Ground state of 5 logarithmic charges on the half-line x > −4 beside 2 fixed charges

5 classical unit charges move on the half-line x > −4, with the pair energy −ln|x − x′|. Each also has the energy U(x) = (1/2)x − (1/2) ln|x + 4| − (3/2) ln|x|, from a uniform field, a charge 1/2 fixed at −4 and a charge 3/2 fixed at 0. Find the lowest energy E₀, and how many charges lie on each side of 0.

Bounds, including the cost of any other n, are rounded outwards (lower ones down, upper ones up). Gaps come from the printed bounds.

With the order fixed, and the number n of charges left of 0, every term is convex, so the energy lies above its tangent plane and a stationary point is that sector's minimum. Following Stieltjes, let y = Π(x − x_i). The force on x_i from the other mobile charges is y″/(2y′), and must equal U′ = 1/2 − (1/2)/(x + 4) − (3/2)/x. So (x² + 4x)y″ + (−x² + 12)y′ vanishes at all 5 zeros of y, and is a multiple of y. The leading power fixes the factor as −5x + λ, with λ still free.

Moving −5xy to the left leaves a tridiagonal eigenvalue problem for λ:
1 ↦ 5x
x ↦ 4x² + 12
x² ↦ 3x³ + 2x² + 32x
x³ ↦ 2x⁴ + 6x³ + 60x²
x⁴ ↦ x⁵ + 12x⁴ + 96x³
x⁵ ↦ 20x⁵ + 140x⁴
The leading minors of λ minus this matrix, by the three-term recursion, are
λ
λ² − 60
λ³ − 2λ² − 188λ + 120
λ⁴ − 8λ³ − 356λ² + 1248λ + 10080
λ⁵ − 20λ⁴ − 452λ³ + 5904λ² + 31200λ − 144000
λ⁶ − 40λ⁵ − 192λ⁴ + 16064λ³ − 37040λ² − 942720λ + 1468800

The last has 6 real roots. Each gives a y with a different n, as isolating its zeros in interval arithmetic shows, so every sector is covered. Σx and E use the unrounded zeros.
λ | Σx | zeros | n | E, at least
−17.807 | 37.807 | 1.175, 3.17, 6.164, 10.452, 16.846 | 0 | −18.0284
−7.605 | 27.605 | −3.628, 1.898, 4.817, 9.071, 15.446 | 1 | −23.7589
1.526 | 18.474 | −3.768, −2.739, 3.323, 7.628, 14.031 | 2 | −26.075971
10.516 | 9.484 | −3.83, −3.108, −1.835, 5.848, 12.409 | 3 | −25.4706
20.686 | −0.686 | −3.869, −3.321, −2.382, −1.185, 10.072 | 4 | −21.8949
32.685 | −12.685 | −3.897, −3.468, −2.735, −1.787, −0.798 | 5 | −14.9034
Each sector attains its E, so −26.075971 ≤ E₀ ≤ −26.075970, with n = 2. Any other n costs at least 0.60 more. For n = 2, y ≈ x⁵ − 18.47x⁴ + 26.75x³ + 551.3x² − 466.7x − 3671.

Cluster bounds, for comparison. Averaging over all subsets of m charges, E is 20/(m(m − 1)) times the mean energy of a subset in the weaker field tU, with t = (m − 1)/4. The same equation gives a subset's minimum. The last column is the gap per pair, relative to the unit coupling.
m | t | best positions | minimum | factor | lower bound | gap
2 | 1/4 | −3.591, 9.511 | −3.37053 | 10 | −33.706 | 76%
3 | 1/2 | −3.618, 3.807, 12.599 | −8.61055 | 10/3 | −28.702 | 26%
4 | 3/4 | −3.77, −2.486, 5.063, 12.511 | −16.37853 | 5/3 | −27.298 | 12%